Ground state of 25 particles with the inverse-cube repulsion 1/r³ on a ring torus

25 identical classical particles lie on the torus (ρ − 1.5)² + z² = 1 (ρ is the distance from the z axis). Each of the 300 pairs adds v = 1/r³, with r the straight-line distance. Enclose the lowest energy E₀ over all configurations.

Bounds are rounded outwards (lower ones down, upper ones up). Gaps come from the printed bounds.

The tangent in r² at r = 3.61 gives v ≥ 0.053139 − 0.0024466r² (rounded outwards). All points lie in a ball of squared radius 6.25, so Σ_pairs r² ≤ 3906.25, and E₀ ≥ 6.3. A regular 25-gon at ρ = 2.5 has the distances 0.627, 1.243, 1.841, 2.409, 2.939, 3.423, 3.853, 4.222, 4.524, 4.755, 4.911, 4.99. Unrounded, they give v = 4.063, 0.5201, 0.1604, 0.07155, 0.03939, 0.02494, 0.01749, 0.01329, 0.01080, 0.009300, 0.008441, 0.008048, so E₀ ≤ 123.7.

The best of 600 numerical descents (point group Cs), with its particles grouped by place on the meridian, and with distances and energies from the unrounded positions:
particles | ρ | z | azimuths φ (°) | nearest r | Σv within
1 | 0.5 | 0.004 | 150 | 1.58 | 0
6 | 1.59 to 1.71 | 0.98 to 1 | 0 60 119 181 241 300 | 1.47 to 1.48 | 1.710
6 | 2.44 to 2.46 | 0.29 to 0.33 | 29 88 150 212 271 330 | 1.4 to 1.45 | 0.514
6 | 2.44 to 2.45 | −0.33 to −0.3 | 0 58 119 181 242 301 | 1.4 to 1.43 | 0.514
6 | 1.6 to 1.74 | −1 to −0.97 | 29 89 150 211 271 330 | 1.47 to 1.48 | 1.711
Pairs between rows add 0.895 (1 with 2), 0.433 (1 with 3), 0.432 (1 with 4), 0.892 (1 with 5), 4.336 (2 with 3), 2.706 (2 with 4), 1.856 (2 with 5), 4.611 (3 with 4), 2.705 (3 with 5), 4.337 (4 with 5). The total, verified and rounded up, gives E₀ ≤ 27.66.

Let K(x, x′) = Σ_m K_m(s, s′) cos m(φ − φ′), s being the place on the meridian. If each K_m is a positive semidefinite form in a few functions of s, then Σ_ij K, with i = j included, is a sum of squares. Subtracting it and sharing the one-body terms among the pairs gives E₀ ≥ 300 min [v − 2K(x, x′) + W(x) + W(x′)] with W = −K(x, x)/24. With functions adapted to the trial configuration above, a semidefinite program picks K at sampled positions, and the minimum is then bounded rigorously on small cells that cover all positions. Its dual, the relaxed optimum, is a pair distribution that no configuration need have. The table gives its (uncertified) particle count and mean z in zones cut midway between the rows above, omitting zones with under 0.01 and merging neighbours whose means nearly coincide. Gaps are relative to 25a|v′(a)| = 23.6, with a = 1.47 the median nearest distance.
functions for m = 0, 1, … | relaxed optimum | lower bound | gap | seconds
4 3 1 1 | 0.05 at −0.02, 6.89 at 0.87, 5.41 at 0.67, 4.41 at −0.6, 8.24 at −0.86 | 16.9 | 46% | 4.3
6 4 3 2 1 1 | 0.69 at 0.01, 12.07 at 0.78, 12.24 at −0.78 | 23.00 | 20% | 4.6
8 7 5 4 3 3 2 1 | 1.02 at 0.03, 5.89 at 0.95, 6.17 at 0.33, 6.08 at −0.35, 5.84 at −0.96 | 26.80 | 3.6% | 5.1
12 9 9 7 6 5 4 4 3 2 1 1 | 0.23 at 0.06, 6.33 at 0.91, 6.1 at 0.39, 5.94 at −0.4, 6.4 at −0.91 | 27.38 | 1.2% | 7.6
13 12 11 11 9 7 6 6 5 4 3 2 2 1 1 | 0.19 at −0.31, 6.22 at 0.91, 6.25 at 0.41, 6.04 at −0.41, 6.3 at −0.91 | 27.42 | 1.0% | 12

A harmonic costs nothing on a thin ring where its own sum vanishes. On the trial's first row of 6, the unrounded angles give Σ_ij cos m(φ − φ′) = 0.002, 0.004, 0.01, 0.02, 0.05, 35.73, 0.12, 0.07, 0.08, 0.09, 0.21, 34.93, 0.46, 0.23 for m = 1 to 14. Of the best kernel's gap of 0.24 (with shares from unrounded values), 17% is the trial's Σ_ij K, led by m = 0 (8%) and m = 1 (5%). Passing from sampled positions to whole cells loses 21%, and the rest is pairs above the minimum.

In all, 27.42 ≤ E₀ ≤ 27.66, a gap of 1.0% against the tangent's 91%.